23 free fermions in a polyomino of 15 squares

· A · B · ·
· C D E · ·
F G H I J ·
K L M · N O

A to O are unit squares. Spinless fermions fill the lowest 23 levels λₙ of the continuum −∇² in their union, which has hard walls. Bound each level and the total energy. Which level is sin πx sin πy?

Bounds are rounded outwards (lower ones down, upper ones up). Gaps and percentages come from the printed bounds.

With area 15, the Li–Yau bound on the sum is 2π×23²/15 ≥ 221.5. Cutting the region into rectangles, and freeing each side that isn't entirely wall, lowers every level. A rectangle's levels are π² times the sum of (half-waves/length)² along x and y:

piece | size | hard on | levels/π²
A, B | 1×1 | left, right, top | 1 + (1/2)² = 5/4; too high: 1 + (3/2)² = 13/4
CDE | 3×1 | left, right | (1/3)² + 0 = 1/9; (2/3)² + 0 = 4/9; 1 + 0 = 1; (1/3)² + 1 = 10/9; (2/3)² + 1 = 13/9; (4/3)² + 0 = 16/9; too high: 1 + 1 = 2
FGHKLM | 3×2 | left, bottom | (1/6)² + (1/4)² = 13/144; (1/2)² + (1/4)² = 5/16; (1/6)² + (3/4)² = 85/144; (5/6)² + (1/4)² = 109/144; (1/2)² + (3/4)² = 13/16; (5/6)² + (3/4)² = 181/144; (7/6)² + (1/4)² = 205/144; (1/6)² + (5/4)² = 229/144; (1/2)² + (5/4)² = 29/16; (7/6)² + (3/4)² = 277/144; too high: (5/6)² + (5/4)² = 325/144
I | 1×1 | bottom | 0 + (1/2)² = 1/4; 1 + (1/2)² = 5/4; too high: 0 + (3/2)² = 9/4
J | 1×1 | right, top | (1/2)² + (1/2)² = 1/2; too high: (1/2)² + (3/2)² = 5/2
NO | 2×1 | left, right, bottom | (1/2)² + (1/2)² = 1/2; 1 + (1/2)² = 5/4; too high: (1/2)² + (3/2)² = 5/2

Hard partitions raise every level:

piece | size | levels/π²
A, B | 1×1 | 1 + 1 = 2; too high: 1 + 2² = 5
CDE | 3×1 | (1/3)² + 1 = 10/9; (2/3)² + 1 = 13/9; 1 + 1 = 2; (4/3)² + 1 = 25/9; too high: (5/3)² + 1 = 34/9
FGHKLM | 3×2 | (1/3)² + (1/2)² = 13/36; (2/3)² + (1/2)² = 25/36; (1/3)² + 1 = 10/9; 1 + (1/2)² = 5/4; (2/3)² + 1 = 13/9; 1 + 1 = 2; (4/3)² + (1/2)² = 73/36; (1/3)² + (3/2)² = 85/36; (2/3)² + (3/2)² = 97/36; (4/3)² + 1 = 25/9; (5/3)² + (1/2)² = 109/36; 1 + (3/2)² = 13/4; too high: (5/3)² + 1 = 34/9
IJ, NO | 2×1 | (1/2)² + 1 = 5/4; 1 + 1 = 2; (3/2)² + 1 = 13/4; too high: (1/2)² + 2² = 17/4

Crouzeix–Raviart levels μₙ on triangles of diameter at most h give 1/λₙ ≤ 1/μₙ + (0.1893h)² (Liu). This proves λ₂₇ ≥ 30, which lets the Lehmann–Goerisch method turn 26 piecewise polynomial Ritz functions into lower bounds. Level by level, there are four lower bounds and two upper ones:

n | ≥ cut | ≥ enclosing 6×4 box | ≥ Liu | ≥ Lehmann | ≤ Ritz | ≤ partitioned
1 | 0.89 | 0.89 | 2.23 | 2.2585 | 2.2586 | 3.57
2 | 1.09 | 1.71 | 4.16 | 4.1962 | 4.1963 | 6.86
3 | 2.46 | 2.74 | 6.21 | 6.2892 | 6.2894 | 10.97
4 | 3.08 | 3.08 | 6.70 | 6.7736 | 6.7737 | 10.97
5 | 4.38 | 3.56 | 8.38 | 8.5675 | 8.5677 | 12.34
6 | 4.93 | 4.93 | 9.73 | 9.8667 | 9.8668 | 12.34
7 | 4.93 | 5.00 | 10.27 | 10.4137 | 10.4138 | 12.34
8 | 5.82 | 5.82 | 10.57 | 10.7464 | 10.7465 | 14.26
9 | 7.47 | 6.64 | 12.14 | 12.3142 | 12.3144 | 14.26
10 | 8.01 | 6.85 | 13.07 | 13.2614 | 13.2615 | 19.74
11 | 9.86 | 7.47 | 13.70 | 13.8891 | 13.8892 | 19.74
12 | 10.96 | 8.01 | 14.76 | 14.9848 | 14.9850 | 19.74
13 | 12.33 | 9.32 | 16.19 | 16.4606 | 16.4608 | 19.74
14 | 12.33 | 9.93 | 17.01 | 17.3159 | 17.3161 | 19.74
15 | 12.33 | 10.14 | 18.62 | 18.9643 | 18.9646 | 19.74
16 | 12.33 | 10.48 | 18.90 | 19.2395 | 19.2399 | 20.02
17 | 12.40 | 10.96 | 19.35 | 19.7392 | 19.7393 | 23.31
18 | 14.05 | 12.33 | 20.62 | 21.0186 | 21.0193 | 26.60
19 | 14.25 | 12.33 | 22.15 | 22.6568 | 22.6578 | 27.42
20 | 15.69 | 12.40 | 23.59 | 24.1624 | 24.1641 | 27.42
21 | 17.54 | 14.05 | 24.39 | 24.9840 | 24.9860 | 29.89
22 | 17.88 | 14.25 | 25.11 | 25.7338 | 25.7385 | 32.08
23 | 18.98 | 15.42 | 26.17 | 26.8389 | 26.8479 | 32.08

Below, bracketing sums the cut and partitioned columns, and the finer Liu row and the last row sum theirs. The other rows are separate runs. Rows with a polynomial degree use Lehmann–Goerisch and Ritz, on meshes that are plain or graded towards the re-entrant corners. Liu's totals are compared with the last upper bound.

method | size | total ≥ | total ≤ | gap/upper | time
bracketing | 7 and 6 pieces | 223 | 436 | 49% | –
Liu, h = 0.50 | 336 edges | 272.7 | – | 22% | 70 ms
Liu, h = 0.13 | 5664 edges | 344.0 | – | 1.9% | 1.1 s
degree 2 | 97 functions | no bound, as Ritz value 26 is 36.84 | 393.7 | – | 10 ms
degree 3 | 235 functions | no bound, as Ritz value 26 is 30.39 | 354.1 | – | 20 ms
degree 3, graded | 949 functions | no bound, as Ritz value 26 is 30.12 | 352.0 | – | 70 ms
degree 5, graded | 4751 functions | 350.675 | 350.698 | 0.0066% | 0.8 s

The function sin πx sin πy vanishes on every grid line, so 2π² = 19.739… is an exact level. Only the enclosure of λ₁₇ contains it, so it is that level, and simple. It has 15 nodal domains, where Courant's theorem allows 17.